Solvable potentials from below for a well between two plateaus

(a) A particle on the line has H = −d²/dx² + V with V = 20 tanh⁴x − (1/4) tanh³x (ħ²/2m = 1). E₀ < E₁ < … are its levels. Bound the first levels from below, each by its own solvable potential, and enclose the spacing E₁ − E₀.
(b) As in (a), with V = 36 tanh⁴x − (1/4) tanh³x.

Bounds are rounded outwards (lower ones down, upper ones up). Percentages and bounds on E₁ − E₀ come from the rounded numbers as printed.

(a) Put t = tanh x ∈ (−1, 1), so that t′ = 1 − t² and V = 20t⁴ − t³/4, which tends to 81/4 on the left and 79/4 on the right.

By the min–max principle, V ≥ V₀ + C everywhere puts each level at least C above the matching level of V₀. The best V₀ can differ for each n.

Level n = 0. The Rosen–Morse potential V₀ = 6t² has levels eₙ = 6 − (2 − n)² while 2 − n > 0, and a continuum from 6. Since
  V − V₀ + 1/2 = 20t⁴ − t³/4 − 6t² + 1/2 = 20(t² − t/160 − 3/20)² + (1 − t)(t/1280 + 49/1280) + 3/256 ≥ 0
min–max gives E₀ ≥ 2 − 1/2 = 3/2.

Level n = 1. The Rosen–Morse potential V₀ = 63t²/4 has levels eₙ = 63/4 − (7/2 − n)² while 7/2 − n > 0, and a continuum from 63/4. Since
  V − V₀ + 13/4 = 20t⁴ − t³/4 − 63t²/4 + 13/4 = 20(t² − t/160 − 2/5)² + (1/20)(t − 1)² + 51t²/256 ≥ 0
min–max gives E₁ ≥ 19/2 − 13/4 = 25/4.

Level n = 2. The Rosen–Morse potential V₀ = 20t² has levels eₙ = 20 − (4 − n)² while 4 − n > 0, and a continuum from 20. Since
  V − V₀ + 26/5 = 20t⁴ − t³/4 − 20t² + 26/5 = 20(t² − t/160 − 1/2)² + (1 − t)(t/1280 + 161/1280) + 19/256 ≥ 0
min–max gives E₂ ≥ 16 − 26/5 = 54/5.

Upper bounds. The eigenvalues of H on any two-dimensional subspace, its Ritz values, lie above E₀ and E₁ in turn. Take φ = (sech x)^(5/2) and the orthogonal χ = tφ. Matrix elements are taken as (g, Hh) = ∫(g′h′ + Vgh). Averaging over the normalized φ², (n + 5)⟨tⁿ⁺¹⟩ = n⟨tⁿ⁻¹⟩, so ⟨t⟩ = 0, ⟨t²⟩ = 1/6, ⟨t³⟩ = 0, ⟨t⁴⟩ = 1/16, ⟨t⁵⟩ = 0 and ⟨t⁶⟩ = 1/32. Then
  (φ, Hφ) = ⟨20t⁴ − t³/4 + 25t²/4⟩ = 5/4 + 25/24 = 55/24
  (φ, Hχ) = ⟨20t⁵ − t⁴/4 + 35t³/4 − 5t/2⟩ = −1/64
  (χ, Hχ) = ⟨20t⁶ − t⁵/4 + 49t⁴/4 − 7t² + 1⟩ = 5/8 + 49/64 − 7/6 + 1 = 235/192
  ‖χ‖² = ⟨t²⟩ = 1/6
The Ritz values solve (E − 55/24)(E − 235/32) = 3/2048, so E₀ ≤ 925/192 − √((485/192)² + 3/2048) < 2.30 and E₁ ≤ 925/192 + √((485/192)² + 3/2048) < 7.35.

So 1.50 ≤ E₀ ≤ 2.30 and 6.25 ≤ E₁ ≤ 7.35, which gives 3.95 ≤ E₁ − E₀ ≤ 5.85. Numerically (not certified) the levels are 2.213, 7.276 and 12.447, so the lower bounds 1.50, 6.25 and 10.80 miss by 14%, 20% and 33% of the first spacing.

(b) Put t = tanh x ∈ (−1, 1), so that t′ = 1 − t² and V = 36t⁴ − t³/4, which tends to 145/4 on the left and 143/4 on the right.

Level n = 0. The Rosen–Morse potential V₀ = 12t² has levels eₙ = 12 − (3 − n)² while 3 − n > 0, and a continuum from 12. Since
  V − V₀ + 17/16 = 36t⁴ − t³/4 − 12t² + 17/16 = 36(t² − t/288 − 1/6)² + (1 − t)(t/2304 + 97/2304) + 47/2304 ≥ 0
min–max gives E₀ ≥ 3 − 17/16 = 31/16.

Level n = 1. The Rosen–Morse potential V₀ = 775t²/36 has levels eₙ = 775/36 − (25/6 − n)² while 25/6 − n > 0, and a continuum from 775/36. Since
  V − V₀ + 82/25 = 36t⁴ − t³/4 − 775t²/36 + 82/25 = 36(t² − t/288 − 3/10)² + (9/256)(t − 16/15)² + 211t²/5760 ≥ 0
min–max gives E₁ ≥ 23/2 − 82/25 = 411/50.

Level n = 2. The Rosen–Morse potential V₀ = 30t² has levels eₙ = 30 − (5 − n)² while 5 − n > 0, and a continuum from 30. Since
  V − V₀ + 51/8 = 36t⁴ − t³/4 − 30t² + 51/8 = 36(t² − t/288 − 5/12)² + (1 − t)(t/2304 + 241/2304) + 47/2304 ≥ 0
min–max gives E₂ ≥ 21 − 51/8 = 117/8.

Upper bounds. Take φ = sech⁴x and the orthogonal χ = tφ. Averaging over the normalized φ², (n + 8)⟨tⁿ⁺¹⟩ = n⟨tⁿ⁻¹⟩, so ⟨t⟩ = 0, ⟨t²⟩ = 1/9, ⟨t³⟩ = 0, ⟨t⁴⟩ = 1/33, ⟨t⁵⟩ = 0 and ⟨t⁶⟩ = 5/429. Then
  (φ, Hφ) = ⟨36t⁴ − t³/4 + 16t²⟩ = 12/11 + 16/9 = 284/99
  (φ, Hχ) = ⟨36t⁵ − t⁴/4 + 20t³ − 4t⟩ = −1/132
  (χ, Hχ) = ⟨36t⁶ − t⁵/4 + 25t⁴ − 10t² + 1⟩ = 60/143 + 25/33 − 10/9 + 1 = 1372/1287
  ‖χ‖² = ⟨t²⟩ = 1/9
The Ritz values solve (E − 284/99)(E − 1372/143) = 1/1936, so E₀ ≤ 8020/1287 − √((4328/1287)² + 1/1936) < 2.87 and E₁ ≤ 8020/1287 + √((4328/1287)² + 1/1936) < 9.60.

So 1.93 ≤ E₀ ≤ 2.87 and 8.22 ≤ E₁ ≤ 9.60, which gives 5.35 ≤ E₁ − E₀ ≤ 7.67. Numerically (not certified) the levels are 2.828, 9.488 and 16.827, so the lower bounds 1.93, 8.22 and 14.62 miss by 13%, 19% and 33% of the first spacing.